The band edge of a layered potential

(a) A particle on the line has H = −d²/dx² + V (ħ²/2m = 1). V is periodic, and each period has layers of widths w = (1/2, 1/4, 1/2, 1/4, 1/2) and heights h = (0, 6, 8, 6, 1). Enclose the bottom E₀ of the spectrum.
(b) As in (a), with h = (0, 10, 8, 6, 1).
(c) As in (a), with h = (0, 16, 8, 6, 1).

Bounds are rounded outwards (lower ones down, upper ones up), the free gap is rounded down, and the rank-one test's sum is rounded up. Percentages come from the rounded numbers as printed.

(a) The bottom belongs to a periodic function, and H ≥ V + W′ − W² for any W. The mean of V is μ = (3/2 + 4 + 3/2 + 1/2)/2 = 15/4, an upper bound. With W′ = μ − V, W passes the interfaces at 0, 15/8, 21/16, −13/16, −11/8, 0 plus a constant, so centring it gives E₀ ≥ 15/4 − (13/8)² = 71/64 > 1.109.

On one period −d²/dx² ≥ Δ(1 − |1⟩⟨1|), with Δ ≤ 4π²/(Σw)², the free gap, and |1⟩ the normalized constant. By Cauchy–Schwarz, H ≥ E if E < Δ and Σw/(h + Δ − E) ≤ Σw/Δ. Here π² > 19/2 = Δ, and E = 8/3 passes the rank-one test: 3/41 + 3/154 + 3/89 + 3/154 + 3/47 ≤ 0.20967 ≤ 4/19. So E₀ ≥ 8/3 > 2.666.

For an upper bound let g be periodic with mean zero and g″ = V − μ, so that ∫Vg = −∫g′². At depth t in each layer, the first-order correction is
  g = 27/64 + 3t/16 − 15t²/8: ∫g′² = 219/512, ∫g² = 453/8192
  g = 3/64 − 27t/16 + 9t²/8: ∫g′² = 513/1024, ∫g² = 1233/163840
  g = −39/128 − 9t/8 + 17t²/8: ∫g′² = 73/384, ∫g² = 13829/163840
  g = −43/128 + t + 9t²/8: ∫g′² = 427/1024, ∫g² = 2687/245760
  g = −1/64 + 25t/16 − 11t²/8: ∫g′² = 709/1536, ∫g² = 1729/40960
In all ∫g′² = 767/384, ∫g² = 12311/61440 and ∫(V − μ)g² = 1573/20480. So 1 + (4/5)g gives E₀ ≤ 15/4 + (−767/400 + 1573/32000)/(2 + 12311/96000) < 2.873.

So 2.666 ≤ E₀ ≤ 2.873, a gap of 23% of the depth below V's mean (0.892). Numerically (uncertified) E₀ ≈ 2.8584. On the same scale the lower bounds 1.109 and 2.666 miss it by 196% and 22%, and the upper bounds 3.750 and 2.873 by 100% and 1.6%.

(b) The mean of V is μ = (5/2 + 4 + 3/2 + 1/2)/2 = 17/4, an upper bound. With W′ = μ − V, W passes the interfaces at 0, 17/8, 11/16, −19/16, −13/8, 0 plus a constant, so centring it gives E₀ ≥ 17/4 − (15/8)² = 47/64 > 0.73.

Here π² > 19/2 = Δ, and E = 17/6 passes the rank-one test: 3/40 + 3/200 + 3/88 + 3/152 + 3/46 ≤ 0.2091 ≤ 4/19. So E₀ ≥ 17/6 > 2.83.

At depth t in each layer, the first-order correction is
  g = 15/32 − 17t²/8: ∫g′² = 289/384, ∫g² = 141/2560
  g = −1/16 − 17t/8 + 23t²/8: ∫g′² = 1651/3072, ∫g² = 20257/983040
  g = −53/128 − 11t/16 + 15t²/8: ∫g′² = 91/512, ∫g² = 9199/98304
  g = −37/128 + 19t/16 + 7t²/8: ∫g′² = 1531/3072, ∫g² = 6217/983040
  g = 1/16 + 13t/8 − 13t²/8: ∫g′² = 169/384, ∫g² = 161/2560
In all ∫g′² = 77/32, ∫g² = 1221/5120 and ∫(V − μ)g² = 43/1024. So 1 + (4/5)g gives E₀ ≤ 17/4 + (−231/100 + 43/1600)/(2 + 1221/8000) < 3.19.

So 2.83 ≤ E₀ ≤ 3.19, a gap of 33% of the depth below V's mean (1.08). Numerically (uncertified) E₀ ≈ 3.171. On the same scale the lower bounds 0.73 and 2.83 miss it by 226% and 32%, and the upper bounds 4.25 and 3.19 by 100% and 1.8%.

(c) The mean of V is μ = (4 + 4 + 3/2 + 1/2)/2 = 5, an upper bound. With W′ = μ − V, W passes the interfaces at 0, 5/2, −1/4, −7/4, −2, 0 plus a constant, so centring it gives E₀ ≥ 5 − (9/4)² = −1/16 > −0.063, no better than min V.

Here π² > 19/2 = Δ, and E = 3 passes the rank-one test: 1/13 + 1/90 + 1/29 + 1/50 + 1/15 ≤ 0.2092 ≤ 4/19. So E₀ ≥ 3.

At depth t in each layer, the first-order correction is
  g = 69/128 − 9t/32 − 5t²/2: ∫g′² = 8803/6144, ∫g² = 1947/32768
  g = −29/128 − 89t/32 + 11t²/2: ∫g′² = 8011/12288, ∫g² = 54613/983040
  g = −37/64 − t/32 + 3t²/2: ∫g′² = 721/2048, ∫g² = 13763/122880
  g = −7/32 + 47t/32 + t²/2: ∫g′² = 7819/12288, ∫g² = 3403/983040
  g = 23/128 + 55t/32 − 2t²: ∫g′² = 2611/6144, ∫g² = 17051/163840
In all ∫g′² = 1791/512, ∫g² = 27403/81920 and ∫(V − μ)g² = 2429/10240. So 1 + (3/4)g gives E₀ ≤ 5 + (−26865/8192 + 21861/163840)/(2 + 246627/1310720) < 3.563.

So 3.000 ≤ E₀ ≤ 3.563, a gap of 38% of the depth below V's mean (1.48). Numerically (uncertified) E₀ ≈ 3.5217. On the same scale the lower bounds −0.063 and 3.000 miss it by 242% and 35%, and the upper bounds 5.000 and 3.563 by 100% and 2.8%.